Width of the first band of the optical superlattice −cos 2x − 1.5 cos 4x − cos 6x

An atom on the infinite line has H = −d²/dx² + V with V = −cos 2x − 1.5 cos 4x − cos 6x, of period π, in recoil units. Bound the width of band 1, counting the lowest as 1.

Bounds are rounded outwards (lower ones down, upper ones up). Percentages, and bounds on the width for this V, come from the printed numbers.

V is even, so by Floquet theory gap n lies between the levels aₙ and bₙ that grow out of cos nx and sin nx. Band 1 runs from a₀ to min(a₁, b₁), and bounding all three as below shows that these are a₀ and a₁. Adding the amplitudes gives V ≥ v = −3.5.

a₀ is the lowest level among 1, cos 2x, cos 4x, …, where
V × 1 = −cos 2x − 1.5 cos 4x − cos 6x
V cos 2x = −0.5 − 0.75 cos 2x − cos 4x − 0.75 cos 6x − 0.5 cos 8x
V cos 4x = −0.75 − cos 2x − 0.5 cos 6x − 0.75 cos 8x − 0.5 cos 10x
Twice the mean of f(H − E)g, for f and g up to cos 4x, is the matrix

  [−2E, −1, −1.5]
  [−1, 3.25 − E, −1]
  [−1.5, −1, 16 − E]

At E = −0.243 its pivots in Gaussian elimination (exact in sign) are 0.486, 1.44 and −0.0203. As one is negative, min–max gives a₀ < −0.243. On the omitted waves H − E ≥ q² + v − E, where q ≥ 6 is the wave number. So the Schur complement is at least the matrix minus Σ uuᵀ/(q² + v − E), with u each wave's column of couplings. For the lower bound take E = −0.268:

omitted | u | denominator
cos 6x | (−1, −0.75, −0.5) | 36 − 3.5 + 0.268 = 32.768
cos 8x | (0, −0.5, −0.75) | 64 − 3.5 + 0.268 = 60.768
cos 10x | (0, 0, −0.5) | 100 − 3.5 + 0.268 = 96.768

The entries that change are
(1, 1): 0.536 − 1/32.768 ≈ 0.505482
(1, 2): −1 − 0.75/32.768 ≈ −1.022888
(1, 3): −1.5 − 0.5/32.768 ≈ −1.515259
(2, 2): 3.518 − 0.5625/32.768 − 0.25/60.768 ≈ 3.496720
(2, 3): −1 − 0.375/32.768 − 0.375/60.768 ≈ −1.017615
(3, 3): 16.268 − 0.25/32.768 − 0.5625/60.768 − 0.25/96.768 ≈ 16.248531

The pivots become 0.505, 1.43 and 0.0173. As none is negative, a₀ ≥ −0.268.

a₁ is the lowest level among cos x, cos 3x, cos 5x, …, where
V cos x = −0.5 cos x − 1.25 cos 3x − 1.25 cos 5x − 0.5 cos 7x
V cos 3x = −1.25 cos x − 0.5 cos 3x − 0.5 cos 5x − 0.75 cos 7x − 0.5 cos 9x
V cos 5x = −1.25 cos x − 0.5 cos 3x − 0.5 cos 7x − 0.75 cos 9x − 0.5 cos 11x
Up to cos 5x the matrix is

  [0.5 − E, −1.25, −1.25]
  [−1.25, 8.5 − E, −0.5]
  [−1.25, −0.5, 25 − E]

At E = 0.24 its pivots are 0.260, 2.25 and −0.0798. As one is negative, a₁ < 0.24. For the lower bound take E = 0.23:

omitted | u | denominator
cos 7x | (−0.5, −0.75, −0.5) | 49 − 3.5 − 0.23 = 45.27
cos 9x | (0, −0.5, −0.75) | 81 − 3.5 − 0.23 = 77.27
cos 11x | (0, 0, −0.5) | 121 − 3.5 − 0.23 = 117.27

The entries that change are
(1, 1): 0.27 − 0.25/45.27 ≈ 0.264478
(1, 2): −1.25 − 0.375/45.27 ≈ −1.258284
(1, 3): −1.25 − 0.25/45.27 ≈ −1.255522
(2, 2): 8.27 − 0.5625/45.27 − 0.25/77.27 ≈ 8.254339
(2, 3): −0.5 − 0.375/45.27 − 0.375/77.27 ≈ −0.513137
(3, 3): 24.77 − 0.25/45.27 − 0.5625/77.27 − 0.25/117.27 ≈ 24.755066

The pivots become 0.264, 2.27 and 0.243. As none is negative, a₁ ≥ 0.23.

So 0.473 ≤ a₁ − a₀ ≤ 0.508. With other numbers of waves in each sector:

waves | a₀ | a₁ | uncertainty/width | time
1 | [−0.57, 0.01] | [0.13, 0.51] | 193% | 2 ms
2 | [−0.30, −0.14] | [0.220, 0.310] | 50% | 3 ms
3 | [−0.268, −0.243] | [0.2306, 0.2398] | 6.9% | 2 ms
4 | [−0.26564, −0.26505] | [0.23130, 0.23152] | 0.16% | 6 ms
5 | [−0.265608, −0.265569] | [0.231317, 0.231330] | 0.010% | 2 ms
6 | [−0.2656061, −0.2656044] | [0.23131734, 0.23131772] | 0.00042% | 2 ms

The width therefore lies in [0.49692174, 0.49692382], about 50% of the free value 1 − 0. Against a₁ ≈ 0.231317, the upper bound from three waves, 0.239778, is 0.008461 too high and the lower one, 0.230695, is 0.000622 too low. Using the smallest denominator throughout would leave it 0.000757 too low. Aronszajn's projection of V − v on the same waves leaves it 0.000416 too low.

A band's Wannier function is centred on x = 0 if its two edges have the same parity, and on π/2 otherwise (Kohn, Zak). Certified with up to 24 waves, and rounded outwards:

band | bottom | top | centre
1 | a₀ ≥ −0.27 | a₁ ≤ 0.24 | 0
2 | b₁ ≥ 1.48 | a₂ ≤ 3.34 | π/2
3 | b₂ ≥ 4.72 | a₃ ≤ 8.68 | π/2

Changing one amplitude:

amplitude of cos 6x | width of band 1
1 | [0.543, 0.544]
0 | [0.521, 0.522]
−0.5 | [0.509, 0.510]
−1 | [0.496, 0.497]
−2 | [0.470, 0.471]
−3 | [0.442, 0.443]